Frustrating spins 3/2 and 5/2 on a bow tie

Sites 1, 2, 5 have spin s = 3/2; sites 3, 4 have spin s = 5/2. H = Σ J Sᵢ·Sⱼ over 6 bonds:
J = 1 on 1–2, 1–5, 2–3, 4–5
J = x on 1–3, 1–4
As x rises from 0, bound the first point x* at which the ground state's total spin changes.

Bounds are rounded outwards (lower ones down, upper ones up), and the intercepts and slopes of the states' lines are rounded up. Percentages come from the printed bounds.

Write H = A + xB. For x ≤ 0, Lieb–Mattis applies to the sublattices {1,3,4} and {2,5}, of spins 3/2 + 2×5/2 = 13/2 and 2×3/2 = 3, so S = 7/2. Let E be the lowest energy with S = 7/2, and F that of the other 9 sectors. Certified diagonalization (<0.1 s) gives, at x = 0:
S | multiplets | energy ≥ | slope ⟨B⟩ ≤
1/2 | 24 | −12.637 | 1.871
3/2 | 43 | −13.413 | 3.652
5/2 | 52 | −14.126 | 5.392
7/2 | 52 | −14.791 | 7.118
9/2 | 44 | −11.891 | 7.054
11/2 | 32 | −8.441 | 6.923
13/2 | 20 | −4.361 | 6.791
The 3 sectors left out have energy ≥ 0.360.

Split B into solvable pieces, with S(…) summing spins:
  S₁·S(3,4) ≥ −(3/2)×(5 + 1) = −9
So B ≥ −9. By Weyl, F ≥ −14.126 − 9x while E's state at x = 0 gives E ≤ −14.79 + 7.118x, so x* ≥ 0.664/16.118 ≥ 0.0411.

E and F are concave, so they lie above their chords and below their states' lines ⟨A⟩ + x⟨B⟩. The spin holds while one of E's lines is under F's chords, and has changed once one of F's lines is under E's chords. A coarse scan first finds the spin changed at x = 0.5, so start there.
x = 0.5: E ≥ −11.369 with line −14.391 + 6.047x, and F ≥ −12.065 (S = 1/2) with line −10.817 − 2.493x.
  −14.79 + 7.118x minus F's chord is −0.664 at 0 and 0.834 at 0.5, so x* ≥ 0.5×0.664/1.498 ≥ 0.22.
  −10.817 − 2.493x minus E's chord is 3.974 at 0 and −0.6945 at 0.5, so x* ≤ 0.5×3.974/4.6685 ≤ 0.43.
x = 0.3: E ≥ −12.686 with line −14.745 + 6.867x, and F ≥ −12.539 (S = 5/2) with line −14.083 + 5.151x.
  [0, 0.3] is safe: at worst, at 0.3, −12.684 < −12.539.
  −14.745 + 6.867x minus F's chord is −0.1459 at 0.3 and 0.7535 at 0.5, so x* ≥ 0.3 + 0.2×0.1459/0.8994 ≥ 0.332.
  −14.083 + 5.151x minus E's chord is 0.1483 at 0.3 and −0.1385 at 0.5, so x* ≤ 0.3 + 0.2×0.1483/0.2868 ≤ 0.404.
x = 0.35: E ≥ −12.345 with line −14.714 + 6.774x, and F ≥ −12.283 (S = 5/2) with line −14.058 + 5.073x.
  [0.3, 0.35] is safe: at worst, at 0.35, −12.343 < −12.283.
  −14.714 + 6.774x minus F's chord is −0.0601 at 0.35 and 0.738 at 0.5, so x* ≥ 0.35 + 0.15×0.0601/0.7981 ≥ 0.361.
  −14.058 + 5.073x minus E's chord is 0.06255 at 0.35 and −0.1525 at 0.5, so x* ≤ 0.35 + 0.15×0.06255/0.21505 ≤ 0.394.
x = 0.41: E ≥ −11.943 with line −14.65 + 6.605x, and F ≥ −12.034 (S = 3/2) with line −13.062 + 2.511x.
  −14.714 + 6.774x minus F's chord is −0.0601 at 0.35 and 0.09734 at 0.41, so x* ≥ 0.35 + 0.06×0.0601/0.15744 ≥ 0.372.
  −14.058 + 5.073x minus E's chord is 0.06255 at 0.35 and −0.03507 at 0.41, so x* ≤ 0.35 + 0.06×0.06255/0.09762 ≤ 0.389.
x = 0.38: E ≥ −12.1421 with line −14.6878 + 6.6995x, and F ≥ −12.1316 (S = 5/2) with line −14.0358 + 5.0114x.
  [0.35, 0.38] is safe: at worst, at 0.38, −12.141 < −12.132.
  −14.6878 + 6.6995x minus F's chord is −0.01039 at 0.38 and 0.092995 at 0.41, so x* ≥ 0.38 + 0.03×0.01039/0.103385 ≥ 0.3830.
  −14.0358 + 5.0114x minus E's chord is 0.010632 at 0.38 and −0.038126 at 0.41, so x* ≤ 0.38 + 0.03×0.010632/0.048758 ≤ 0.3866.
x = 0.388: E ≥ −12.0886 with line −14.679 + 6.6765x, and F ≥ −12.0918 (S = 3/2) with line −13.1778 + 2.7992x.
  −14.679 + 6.6765x minus F's chord is −0.01033 at 0.38 and 0.003282 at 0.388, so x* ≥ 0.38 + 0.008×0.01033/0.013612 ≥ 0.3860.
  −14.0358 + 5.0114x minus E's chord is 0.010632 at 0.38 and −0.0027768 at 0.388, so x* ≤ 0.38 + 0.008×0.010632/0.0134088 ≤ 0.3864.

So 0.3860 ≤ x* ≤ 0.3864. The width is 0.10% of the lower end, and Weyl's bound reached 11% of that end. To first order in x, S = 5/2 would cross at (−14.126 + 14.791)/(7.118 − 5.392) ≈ 0.385. Classical spins start to cant near 0.375. Further diagonalization finds a ground state with S = 3/2 at x = 0.388; S = 1/2 at x = 0.5, 1, 1.5, 2, 3, 5 and 10.